3-state Potts model on the ABC-stacked triangular lattice, with J₁, J₂ and J₃

The infinite ABC-stacked triangular lattice consists of the integer points (x, y, z) with x − y ≡ z mod 3, with metric R² = x² + xy + y² + 4z². Each site has one of 3 colours s, and H = Σ J δ(sᵢ, sⱼ), counting each pair once, with couplings labelled by symmetry class.

class | R² | example | pairs per site
1 | 3 | (0,0,0) to (1,1,0) | 3
2 | 5 | (0,0,0) to (1,0,1) | 3
3 | 8 | (0,0,0) to (0,2,1) | 3

Bound the ground-state energy per site, E₀, for (J₁, J₂, J₃) = (4, 1, −1), (4, 1, 1) and (4, 1, 3).

With spatial averages P = ⟨δ(sᵢ, sⱼ)⟩, the energy per site is E = 3J₁P₁ + 3J₂P₂ + 3J₃P₃. An inequality that holds in every state of a small cluster can be averaged over all the cluster's symmetry images. That makes it a linear constraint on these moments in any configuration, periodic or not. Below, a, b, c, … are the values on a cluster's sites, in order, and brackets give the classes of their pairs. Each step adds a constraint that the last optimum violates, and minimizes E again. The steps were picked from a wider search, with the final certificate known.

For (4, 1, −1), E = 12P₁ + 3P₂ − 3P₃. Term by term, E ≥ −3 at the moments (P₁, P₂, P₃) = (0, 0, 1).
On the tetrahedron a (2,−1,0), b (0,0,0), c (1,1,0), d (1,0,1) [ab, ac, bc in class 1; ad, bd, cd in 2], unit weights give ⟨Σ N²⟩ = 4 + 6P₁ + 6P₂ ≥ 4+1+1, or L₁ = −1 + 3P₁ + 3P₂ ≥ 0. Here N is the total weight of the sites of one colour, and 3 integers with a given sum have the least Σ N² when as equal as possible. It was −1 at the last optimum; now linear programming gives E ≥ −2 at (0, 1/3, 1).
On the right triangle a (0,0,0), b (1,1,0), c (0,2,1) [ab in 1; bc in 2; ac in 3], weights 1, 1, −1 give ⟨Σ N²⟩ = 3 + 2P₁ − 2P₂ − 2P₃ ≥ 1, or L₂ = 1 + P₁ − P₂ − P₃ ≥ 0. It was −1/3; now E ≥ −1 at (0, 1/3, 2/3).
On the tetrahedron a (0,0,0), b (1,1,0), c (−1,2,0), d (1,0,1) [ab, ac, bc in 1; ad, bd in 2; cd in 3], weights 1, 1, 1, −1 give ⟨Σ N²⟩ = 4 + 6P₁ − 4P₂ − 2P₃ ≥ 1+1, or L₃ = 1 + 3P₁ − 2P₂ − P₃ ≥ 0. It was −1/3; now E ≥ −2/3 at (1/9, 2/9, 8/9).
On a (0,0,0), b (1,1,0), c (−1,2,0), d (1,0,1), e (0,2,1) [ab, ac, bc, de in 1; ad, bd, be, ce in 2; ae, cd in 3], weights 1, 1, 1, −1, −1 give ⟨Σ N²⟩ = 5 + 8P₁ − 8P₂ − 4P₃ ≥ 1, or L₄ = 1 + 2P₁ − 2P₂ − P₃ ≥ 0. It was −1/9; now E ≥ −1/2 at (1/6, 1/6, 1).
The certificate is E + 1/2 = (5/2)L₁ + (9/4)L₄ + (3/4)(1 − P₃), in which no term is negative. From above, a search of periodic cells suggests colour 1 at (0,0,0); colour 2 at (0,1,2); otherwise colour 3, with periods (2,0,−1), (2,−2,1), (0,2,1) (4-site cell). Per cell 2 of 12, 2 of 12 and 12 of 12 pairs are alike, which matches the optimum, so E₀ = −1/2.
Relative to the ordering energy (a uniformly random configuration’s energy minus this one’s), 4 + 1/2 = 9/2, the gap went 56%, 33%, 11%, 3.7%, 0, and dropping one constraint reopens it to 56% (L₁) or 3.7% (L₄). For general couplings the multipliers are (J₁ + J₂)/2 on L₁, (3J₁ − 3J₂)/4 on L₄ and (3J₂ − 3J₁ − 12J₃)/4 on (1 − P₃). Varying J₂ alone, the proof holds for 0 ≤ J₂ ≤ 4. Below 0 the structure is beaten by colour 1 where y ≡ 0 mod 3; colour 2 for 1; otherwise colour 3 (3-site cell), with moments (0, 1/3, 1/3).

For (4, 1, 1), E = 12P₁ + 3P₂ + 3P₃. With L₁ to L₄, E ≥ 1 at (0, 1/3, 0).
On the sites of L₃, unit weights give ⟨Σ N²⟩ = 4 + 6P₁ + 4P₂ + 2P₃ ≥ 4+1+1, or L₅ = −1 + 3P₁ + 2P₂ + P₃ ≥ 0. It was −1/3; now E ≥ 3/2 at (0, 1/2, 0).
On the sites of L₁, weights 1, 1, 1, −1 give ⟨Σ N²⟩ = 4 + 6P₁ − 6P₂ ≥ 1+1, or L₆ = 1 + 3P₁ − 3P₂ ≥ 0. It was −1/2; now E ≥ 2 at (0, 1/3, 1/3).
The certificate is E − 2 = 3L₅ + L₆. Take colour 1 where y ≡ 0 mod 3; colour 2 for 1; otherwise colour 3 (3-site cell). Per cell 0 of 9, 3 of 9 and 3 of 9 pairs are alike, which matches the optimum, so E₀ = 2.
Relative to the ordering energy, 6 − 2 = 4, the gap went 25%, 13%, 0, and dropping one constraint reopens it to 25% (L₅) or 13% (L₆). For general couplings the multipliers are 3J₃ on L₅, 2J₃ − J₂ on L₆ and 3J₁ + 3J₂ − 15J₃ on P₁. Varying J₃ alone, the proof holds for 1/2 ≤ J₃ ≤ 1.

For (4, 1, 3), E = 12P₁ + 3P₂ + 9P₃. With L₁ to L₆, E ≥ 2 at (1/15, 2/5, 0).
On the rectangle a (0,0,0), b (1,1,0), c (−1,1,1), d (0,2,1) [ab, cd in 1; ac, bd in 2; ad, bc in 3], unit weights give ⟨Σ N²⟩ = 4 + 4P₁ + 4P₂ + 4P₃ ≥ 4+1+1, or L₇ = −1 + 2P₁ + 2P₂ + 2P₃ ≥ 0. It was −1/15; now E ≥ 9/4 at (1/12, 5/12, 0).
On a (2,−1,0), b (0,0,0), c (3,0,0), d (1,1,0), e (1,0,1), with [ab] for δ(a, b), add these lines, whose means follow the arrows:
  2([ab] + [bd]) + [ac] + [ad] + [cd] → 7P₁
  −([ae] + [de]) − 2[be] → −4P₂
  [ce] → P₃
Over 3⁵ states the least sum is −1, so L₈ = 1 + 7P₁ − 4P₂ + P₃ ≥ 0. It was −1/12; now E ≥ 51/22 at (1/11, 9/22, 0).
On a (2,−1,0), b (0,0,0), c (3,0,0), d (1,1,0), e (−1,2,0), f (2,2,0), g (0,3,0), k (1,0,1), l (2,1,1), m (0,2,1), add:
  5([ac] + [ad] + [bd] + [be] + [cd] + [de] + [df] + [dg] + [fg]) + 4([ab] + [cf] + [eg]) + 2([kl] + [km] + [lm]) → 63P₁
  3([dk] + [dl] + [dm]) + [ak] + [bk] + [cl] + [em] + [fl] + [gm] → 15P₂
  6([al] + [bm] + [ck] + [ek] + [fm] + [gl]) → 36P₃
Over 3¹⁰ states the least sum is 15, so L₉ = −5 + 21P₁ + 5P₂ + 12P₃ ≥ 0. It was −23/22; now E ≥ 93/32 at (5/32, 11/32, 0).
On the sites of L₉, add:
  5([ac] + [ad] + [bd] + [be] + [cd] + [de] + [df] + [dg] + [fg]) + 3([ab] + [cf] + [eg]) + 2([kl] + [km] + [lm]) → 60P₁
  4([dk] + [dl] + [dm]) + 2([ak] + [bk] + [cl] + [em] + [fl] + [gm]) → 24P₂
  6([al] + [bm] + [ck] + [ek] + [fm] + [gl]) → 36P₃
Over 3¹⁰ states the least sum is 18, so L₁₀ = −3 + 10P₁ + 4P₂ + 6P₃ ≥ 0. It was −1/16; now E ≥ 99/34 at (5/34, 13/34, 0).
The certificate is E − 99/34 = (9/17)L₉ + (3/34)L₁₀ + (36/17)P₃. Take colour 1 at (0,0,0), (−2,1,0), (1,0,1), (2,1,1); colour 2 at (0,3,0), (−2,0,1), (2,0,2), (0,1,2); otherwise colour 3, with periods (3,−2,−1), (1,2,−1), (5,0,2) (12-site cell). Per cell 6 of 36, 12 of 36 and 0 of 36 pairs are alike, and the moments are (1/6, 1/3, 0), so 99/34 ≤ E₀ ≤ 3. The gap, (9/17)·(1/6) = 3/34, comes from L₉ = 1/6. The search did not close it.
Relative to the ordering energy, 8 − 3 = 5, the gap went 20%, 15%, 14%, 1.9%, 1.8%, and dropping one constraint widens it to 4.3% (L₉) or 1.9% (L₁₀). The simpler choice of colour 1 where 2x − y + z ≡ 0, 2 mod 6; colour 2 for 1, 4; otherwise colour 3 (6-site cell) has moments (1/9, 1/3, 1/9), so the certificate's nonzero terms are L₉ = 1/3, L₁₀ = 1/9 and P₃ = 1/9, and it lies (9/17)·(1/3) + (3/34)·(1/9) + (36/17)·(1/9) = 43/102 above the lower bound.

The searches whose results were kept took 0.8 s.